Building the Kantorovich potential of six dipoles on 11 sites of a square lattice

A finite lattice model has six dipoles, at most one per site. The sites are A (0,0), B (1,0), C (2,0), D (3,0), E (0,1), F (1,1), G (2,1), H (3,1), J (2,2), K (1,3), L (3,3):

  A B C D
  E F G H
      J
    K   L

The dipolar pair energy 400/r³ is rounded to w = 400, 141, 50, 36, 18, 15, 13, 9, 5 at squared distances r² = 1, 2, 4, 5, 8, 9, 10, 13, 18. The mean occupations are ρ = A 0.2, B 0.8, C 0.8, D 0.4, E 0.4, F 0.8, G 0.8, H 0.6, J 0.8, K 0.2, L 0.2. A plan is a mixture of configurations (lists of occupied sites) with these means, and V is the least mean repulsion of any plan. No quantum state with these occupations has less.

The pair energies are
    B   C   D   E   F   G   H   J   K   L
A 400  50  15 400 141  36  13  18  13   5
B     400  50 141 400 141  36  36  15   9
C         400  36 141 400 141  50  13  13
D              13  36 141 400  36   9  15
E                 400  50  15  36  36   9
F                     400  50 141  50  18
G                         400 400  36  36
H                             141  18  50
J                                 141 141
K                                      50

Given any potential u on the sites, call a configuration's repulsion minus its sum of u its net energy. If c is the lowest of the 462 net energies, averaging gives V ≥ c + Σ u_i ρ_i. Start from the potential of ρ less the one unit of charge nearest the site (its own first), rounded: u = A 373, B 884, C 987, D 543, E 394, F 1032, G 1331, H 637, J 595, K 133, L 111. The lowest is BDEGKL, with c = 751 − 884 − 543 − 394 − 1331 − 133 − 111 = −2645, so V ≥ −2645 + 4743.6 = 2098.6.

If every lowest configuration has at most k dipoles in a set S, but ρ(S) > k, raising u on S by δ gains δ(ρ(S) − k), until a fuller configuration ties. Each step scans many sets for an S with a large gain. It lists the configurations that are lowest, then one that ties with them soonest and its present net energy.
1. S = BCEF has ρ = 2.8 but gets 2 from BDEGKL. BCEFHJ has 4 there, at 2164 − 884 − 987 − 394 − 1032 − 637 − 595 = −2365, so δ = 280/2 = 140. Now u = (373, 1024, 1127, 543, 534, 1172, 1331, 637, 595, 133, 111), c = −2925, V ≥ 2210.6.
2. S = FGJ has ρ = 2.4 but gets at most 2 from BCEFHJ, BDEGKL. BDEFGJ has 3 there, at 2421 − 1024 − 543 − 534 − 1172 − 1331 − 595 = −2778, so δ = 147. Now u = (373, 1024, 1127, 543, 534, 1319, 1478, 637, 742, 133, 111), c = −3219, V ≥ 2269.4.
3. S = BCG has ρ = 2.4 but gets 2 from BCEFHJ, BDEFGJ. BCEGHJ has 3 there, at 2423 − 1024 − 1127 − 534 − 1478 − 637 − 742 = −3119, so δ = 100. Now u = (373, 1124, 1227, 543, 534, 1319, 1578, 637, 742, 133, 111), c = −3419, V ≥ 2309.4.
4. S = CFG has ρ = 2.4 but gets 2 from BCEFHJ, BCEGHJ, BDEFGJ. ACDFGJ has 3 there, at 2405 − 373 − 1227 − 543 − 1319 − 1578 − 742 = −3377, so δ = 42. Now u = (373, 1124, 1269, 543, 534, 1361, 1620, 637, 742, 133, 111), c = −3503, V ≥ 2326.2.
5. S = DHL has ρ = 1.2 but gets 1 from ACDFGJ, BCEFHJ, BCEGHJ, BCFGHK, BDEFGJ. BDFGJL has 2 there, at 2000 − 1124 − 543 − 1361 − 1620 − 742 − 111 = −3501, so δ = 2. Now u = (373, 1124, 1269, 545, 534, 1361, 1620, 639, 742, 133, 113), c = −3505, V ≥ 2326.6.

The lowest configurations can now be mixed into ρ, and such a plan attains the bound:
probability | configuration | repulsion | sum of u
0.2 | ACDFGJ | 2405 | 5910
0.2 | BCEFHJ | 2164 | 5669
0.2 | BCEGHJ | 2423 | 5928
0.2 | BCFGHK | 2641 | 6146
0.2 | BDFGJL | 2000 | 5505
Hence V = 0.2·2405 + 0.2·2164 + 0.2·2423 + 0.2·2641 + 0.2·2000 = 2326.6, which is 403.68 below the mean field, Σ_{i<j} w_ij ρ_i ρ_j = 2730.28. Relative to that 403.68, the gap was 56% initially, 29% after step 1, 4.3% after step 3 and 0.099% after step 4.